Casimir inequalities for a spin-½ Heisenberg branched chain with five sites and three pendant spins per cell

Each cell n ∈ ℤ has spins aₙ, bₙ, cₙ, dₙ and fₙ of length ½ (ħ = 1), and

H = Σₙ [aₙ·bₙ + bₙ·cₙ + bₙ·dₙ + bₙ·fₙ + fₙ·bₙ₊₁].

Bound the ground-state energy per cell, e, in exact rationals by adding angular momenta.

Bounds and percentage ranges are rounded outwards (lower ends down, upper ends up), but a fraction's decimal after ≈ is rounded to the nearest. The gap and percentages come from the printed bounds.

Averaged over n, let x = ⟨aₙ·bₙ + bₙ·cₙ + bₙ·dₙ⟩/3 and y = ⟨bₙ·fₙ + fₙ·bₙ₊₁⟩/2, so that e = 3x + 2y. A block here is two groups of spins, with one coupling inside each and one between them. The pairs in a group of total length A add up to [A(A + 1) − Σs(s + 1)]/2, and groups of lengths A ≥ B have a scalar product in [−B(A + 1), AB]. A block's lowest level, averaged over its images under the lattice's symmetries, is a linear inequality on the means, and a linear program combines these.

Single bonds give x ≥ −3/4 and y ≥ −3/4, so e ≥ −9/4 − 3/2 = −15/4 = −3.75.

Blocks of three spins:
- b₁·(a₁ + c₁) ≥ −½×(1 + 1), so x ≥ −1/2 (the last optimum had −3/4).
- b₂·(f₁ + a₂) ≥ −½×(1 + 1), so x + y ≥ −1 (was −3/2).
Then e = x + 2(x + y) ≥ −1/2 − 2 = −5/2 = −2.5. An optimal point is x = −1/2, y = −1/2.

Blocks of four spins:
- b₁·(a₁ + c₁ + d₁) ≥ −½×(3/2 + 1), so x ≥ −5/12 (was −1/2).
- b₂·(f₁ + a₂ + f₂) ≥ −½×(3/2 + 1), so x + 2y ≥ −5/4 (was −3/2).
Then e = 2x + (x + 2y) ≥ −5/6 − 5/4 = −25/12 ≈ −2.0833. An optimal point is x = −5/12, y = −5/12.

Blocks of five spins:
- b₂·(f₁ + a₂ + c₂ + f₂) ≥ −½×(2 + 1), so x + y ≥ −3/4 (was −5/6).
- b₁·(a₁ + c₁ + d₁ + f₁) ≥ −½×(2 + 1), so 3x + y ≥ −3/2 (was −5/3).
Then e = (3/2)(x + y) + (1/2)(3x + y) ≥ −9/8 − 3/4 = −15/8 = −1.875. An optimal point is x = −3/8, y = −3/8.

Blocks of six spins:
- b₂·(f₁ + a₂ + c₂ + d₂ + f₂) ≥ −½×(5/2 + 1), so 3x + 2y ≥ −7/4 (was −15/8).
Then e = (3x + 2y) ≥ −7/4 = −1.75. An optimal point is x = −5/12, y = −1/4.

All two-group blocks of up to six among seven consecutive spins (ordered a₁, b₁, c₁, d₁, f₁, a₂, …), with 10 unknowns, stay at −7/4.

From above, take products of blocks in which two groups at full length are coupled to their least total spin. The projection theorem gives the moments, and a bond between blocks has their product. Periods of 1 and 2 cells were searched.
- Single spins, repeated every cell: point a₁, c₁, d₁, f₁ up and b₁ down. Then x = −1/4 and y = −1/4, so e ≤ −5/4 = −1.25.
- Pairs: nothing lower was found.
- Up to five spins, repeated every cell: couple a₁ + c₁ + d₁ + f₁ (spin 2) with b₁ to total spin 3/2, pointing up, so that, for example, ⟨a₁·b₁⟩ = −3/8, ⟨aᶻ₁⟩ = 9/20 and ⟨bᶻ₁⟩ = −3/10. Then x = −3/8 and y = (−27/200 − 3/8)/2 = −51/200, so e ≤ −327/200 = −1.635.

Numerically, locally translation-invariant density matrices on 11 spins certify e ≥ −1.7280 (0.7 s for the best cluster tried), and a matrix-product state of bond dimension 32 certifies e ≤ −1.7265 (0.9 s). The gap between the rational bounds −7/4 and −327/200 is 0.115, about 6.7% of |e| ≈ 1.7265. By the numerical bounds, the rational lower bound's own error is 19 to 21% of that gap.

The matrix-product state has x = −0.362 and y = −0.320 (uncertified).

With coupling J on the y bonds, e = 3x + 2Jy. Other blocks then matter too:
- f₁·(b₁ + b₂) ≥ −½×(1 + 1), so y ≥ −1/2.

J | optimal x, y | e ≥
0 to 1 | −5/12, −1/4 | −5/4 − (1/2)J
1 to 4 | −1/4, −1/2 | −3/4 − J